Flux 0 or π in the infinite-U Hubbard model on a chain with triangles, pentagons and four sites per cell

Spin-½ electrons move on an infinite one-dimensional lattice with sites A, B, C and D in each cell, and the operators c are projected so that no site is doubly occupied. Each cell's bonds, with the far end's cell offset in brackets, are of five types:
  α: A–C, C–A(1)
  β: B–C, C–D
  γ: B–D
  δ: A–A(1)
  ζ: B–D(1)
Coordination numbers are 4 for A and C, and 3 for B and D.

  H = −Σ_bonds t T_ij,

with T_ij = Σ_σ (c†_iσ c_jσ + h.c.) and n_i = n_i↑ + n_i↓. Here t = 1. In a second model t has the opposite sign on B–D and A–A(1), in every cell. Which has the lower ground-state energy per site e, at n = 1/8, 1/4, 1/2, 5/8 and 3/4 electrons per site?

Bounds are rounded outwards (lower ones down, upper ones up), and a tiny safety margin can shift even round values. Gaps come from the printed numbers.

Only the product of signs around a ring matters. The mean diagonal element of the k-th power of the matrix −t_ij sums closed walks of k steps. For k = 2 to 5 it is 3.5, −3, 21.5 and −42.5 in the first model, and 3.5, 3, 21.5 and 37.5 in the second, so rings of three sites tell them apart.

Lower bounds come from Anderson's argument. In a symmetry-averaged state equivalent terms have equal means, so one cell of H − μ Σ n_i has the same mean as any cluster operator h with the same total coefficient for each type of term. That mean is at least the lowest level of h over all particle numbers, or the sum of these if several clusters share h. The equivalent sites are B ~ D. In the second model the symmetries may change signs of c, so within a type a hopping on a reversed bond counts with a minus sign. The coefficients are optimized on the sites A0 B0 C0 D0 A1 (I) and B0 B1 C1 D1 D2 (II), and then on A0 B0 C0 D0 A1 B1 C1 D1 A2, there with T_ij and S_i·S_j allowed on further pairs (S_i the spin at i), in 1 s a point. Sites are named by position, so B1 is site B of cell 1. Upper bounds are from matrix-product states of bond dimension up to 56. The gap between the two is given relative to the energy that the upper bound gains over uncorrelated sites, filled at random. These have energy 0.

For the first model at n = 1/2, with sites numbered from 1 as listed, the coefficients on five sites, at μ = 0.29, round to
  h on I = −2(T_13 + T_35)/2 − 1.37(T_23 + T_34)/2 − 0.27 T_24 − T_15 − 0.29(n_1 + n_5)/2 − 0.4(n_2 + n_4)/2 − 0.27 n_3.
  h on II = −0.63(T_23 + T_34)/2 − 0.73 T_24 − (T_14 + T_25)/2 − 0.05(n_1 + n_5)/2 − 0.13(n_2 + n_4)/2 − 0.02 n_3.
With 0, 1, 2, … electrons the lowest levels are about 0.00, −2.38, −3.290, −3.289, −2.95, −0.96 on I; 0.00, −1.18, −1.580, −1.583, −1.27, −0.20 on II. The proved minima give e ≥ [−3.2902 − 1.5834 + 0.29 × 2]/4 ≥ −1.074. A separate certificate, not shown, has less rounded coefficients, and its own minima over all particle numbers give −1.073.

For the second, the coefficients on five sites, at μ = −0.64, round to
  h on I = −2(T_13 + T_35)/2 − 0.61(T_23 + T_34)/2 − 0.01 T_24 + T_15 + 0.64(n_1 + n_5)/2 − 0.01(n_2 + n_4)/2 + 0.47 n_3.
  h on II = −1.39(T_23 + T_34)/2 + 1.01 T_24 − (T_14 + T_25)/2 − 0.12(n_1 + n_5)/2 + 1.41(n_2 + n_4)/2 + 0.17 n_3.
The levels are about 0.00, −0.75, −1.430, −1.432, −1.30, 1.10 on I; 0.00, −0.70, −1.154, −1.152, −0.82, 1.46 on II. The proved minima give e ≥ [−1.4318 − 1.1540 − 0.64 × 2]/4 ≥ −0.967. A separate certificate with less rounded coefficients gives −0.966.

The table's other lower bounds, including all those on 9 sites, come from separate certificates that are not shown. Unless stated otherwise, what follows uses the better lower bound in each row.
n | model | lower bound, 5 sites | lower bound, 9 sites | upper bound | gap
1/8 | first | −0.456 | −0.439 | −0.413 | 6.3%
1/8 | second | −0.251 | −0.251 | −0.249 | 0.80%
1/4 | first | −0.818 | −0.749 | −0.699 | 7.2%
1/4 | second | −0.501 | −0.501 | −0.499 | 0.40%
1/2 | first | −1.073 | −0.947 | −0.882 | 7.4%
1/2 | second | −0.966 | −0.849 | −0.800 | 6.1%
5/8 | first | −0.992 | −0.880 | −0.824 | 6.8%
5/8 | second | −0.960 | −0.858 | −0.807 | 6.3%
3/4 | first | −0.802 | −0.713 | −0.676 | 5.5%
3/4 | second | −0.802 | −0.724 | −0.697 | 3.9%

The second energy minus the first lies, at
  n = 1/8: between −0.251 + 0.413 = 0.162 and −0.249 + 0.439 = 0.19, so the first model is lower.
  n = 1/4: between −0.501 + 0.699 = 0.198 and −0.499 + 0.749 = 0.25, so the first model is lower.
  n = 1/2: between −0.849 + 0.882 = 0.033 and −0.800 + 0.947 = 0.147, so the first model is lower.
  n = 5/8: between −0.858 + 0.824 = −0.034 and −0.807 + 0.880 = 0.073, so these bounds do not decide. The trial energies differ by 0.017.
  n = 3/4: between −0.724 + 0.676 = −0.048 and −0.697 + 0.713 = 0.016, so these bounds do not decide. The trial energies differ by −0.021.
The 5-site bounds already decide n = 1/8 and 1/4.